Temple's bound for LiHe⁴⁺ as a diatomic

Nuclei 1,2, of charges 3, 2, are fixed on the z axis at 0 and 1. An electron in ℝ³, at distances r₁, r₂ from them, has H = −½Δ − 3/r₁ − 2/r₂ in atomic units. We enclose its ground energy E from a trial function's mean ⟨H⟩ and variance σ².

Bounds are rounded outwards (lower ones down, upper ones up), and gaps come from the printed numbers. Each basis's ⟨H⟩ and Eckart's numerator are rounded up, and ρ and Eckart's denominator down.

The point group is C∞v, and no two sites are equivalent. The distances, which the sums use unrounded, are
site | to 1 | to 2 | others' charge/distance, summed | ⟨H⟩ in its 1s orbital
1 | 0 | 1 | 2.00 | −6.48
2 | 1 | 0 | 3.00 | −4.84

The ground state has no node, so the group leaves it unchanged, and all trial functions below are invariant too. If ρ is at most the next level of that symmetry, then ⟨(H−E)(H−ρ)⟩ ≥ 0, so E ≥ ⟨H⟩ − σ²/(ρ − ⟨H⟩) once ⟨H⟩ < ρ. Birman–Schwinger with N Sturmian shells on each of the 2 sites and a bounded tail certifies these floors under the first three such levels:
N | lowest | second | third | time
2 | −7.09 | −4.61 | −2.47 | 10 ms
4 | −6.75 | −4.21 | −2.23 | 10 ms
6 | −6.69 | −4.14 | −2.20 | 10 ms
8 | −6.68 | −4.12 | −2.19 | 20 ms
12 | −6.66 | −4.11 | −2.18 | 50 ms
20 | −6.654 | −4.099 | −2.178 | 0.2 s
So take ρ = −4.1.

As a first trial function u, add up
2e^(−0.8r₁²) + 10e^(−4r₁²) + 7e^(−25r₁²);
3e^(−4r₂²) + e^(−25r₂²).
With T = −½Δ and V = T − H, normalized u has ⟨T⟩ = 4.21, ⟨V⟩ = 10.73, ‖Tu‖² = 62.7, 2⟨Tu,Vu⟩ = 183.0 and ⟨V²⟩ = 181.0. So ⟨H⟩ is in [−6.53, −6.52] and σ² = ‖Hu‖² − ⟨H⟩² ≈ 62.7 − 183.0 + 181.0 − 42.5, from unrounded integrals, is at most 18.2, which gives E ≥ −6.53 − 18.2/2.42 ≥ −14.1.

Now give each site Gaussians with exponents 0.2×2.5ʲ, j = 0–31 for s, 1–10 for p, 1–6 for d and 2–4 for f, and keep their combinations of that symmetry; the interval integrals take 0.5 s. Temple uses the Ritz vector, and Lehmann's bound is Temple's maximized over the basis, which grows in j or in angular momentum, whichever gives the smaller σ². The split is the percentage of σ² within 0.04 of a site, from 0.04 to 0.4, and beyond 0.4 (uncertified).
basis | size | ⟨H⟩ | σ² ≤ | split | Temple | Lehmann | its gap/(−E)
s, j≤3 | 8 | −6.200 | 19.4 | 37/54/9 | −15.44 | −12.02 | 88%
s, j≤6 | 14 | −6.591 | 14.7 | 85/13/2 | −12.50 | −9.70 | 47%
s, j≤10 | 22 | −6.604 | 3.26 | 88/5/7 | −7.91 | −7.59 | 15%
s, j≤15 | 32 | −6.604 | 0.672 | 45/19/36 | −6.88 | −6.85 | 3.7%
sp, j≤15 | 52 | −6.6496 | 0.322 | 91/3/6 | −6.776 | −6.742 | 1.4%
sp, j≤20 | 62 | −6.6496 | 0.0594 | 53/14/33 | −6.673 | −6.672 | 0.34%
sp, j≤25 | 72 | −6.64969 | 0.0320 | 12/27/61 | −6.6623 | −6.6576 | 0.12%
spd, j≤25 | 84 | −6.65092 | 0.00530 | 58/15/27 | −6.6530 | −6.6529 | 0.030%
spd, j≤31 | 96 | −6.650920 | 0.00249 | 10/32/58 | −6.65190 | −6.65174 | 0.012%
spdf, j≤31 | 102 | −6.650958 | 0.000733 | 29/27/44 | −6.65125 | −6.65119 | 0.0035%
In the last row Temple's bound is 0.000733/2.55 ≈ 0.00029 under ⟨H⟩, and beats the Sturmian floor −6.654.

Raising the top exponent from 186265 to 1.8×10⁷ divides σ² by 5.4 and lifts Temple's bound by 0.10, while the unrounded ⟨H⟩ moves by 6×10⁻⁸. A missing cusp costs variance in proportion to (charge × ψ)² at the site. The best ψ has |ψ| = 2.8 at {1} and |ψ| = 0.69 at {2}, which, counting every site, predicts shares of 97% and 3%; within 0.04 of the sites, the row sp, j≤15 has 97% and 3%. In the row s, j≤6, Lehmann's vector cuts Temple's error, measured from −6.650958, 1.9-fold although only 67% of it is the wanted state; 27% is the last row's second Ritz state, at −4.10.

Leaving out some of the 102 functions moves the two unrounded bounds as follows:
left out | ⟨H⟩ rises by | Lehmann falls by
j>10 | 5.6×10⁻⁵ | 0.59
exponents up to 0.5 | 0.00051 | 0.00084
p | 0.031 | 0.0074
d | 0.0010 | 0.0041
f | 3.8×10⁻⁵ | 0.00054
those on {1} | 0.77 | 0.47
those on {2} | 0.035 | 0.020

With ρ = −4.61 from N = 2, Temple's last gap would be 0.00036 in place of 0.00029. Lehmann's method with two levels under ρ = −2.18 gives E ≥ −6.65109. Its floor for the second level of this symmetry, with the second Ritz value, puts that level in [−4.09688, −4.09675], which is [2.55407, 2.55434] above E. By Eckart's inequality, at most (⟨H⟩ − E)/(ρ − E) ≤ 0.00014/2.55 ≤ 5.5×10⁻⁵ of the last Ritz vector's squared norm lies outside the true state. Altogether −6.65109 ≤ E ≤ −6.650958.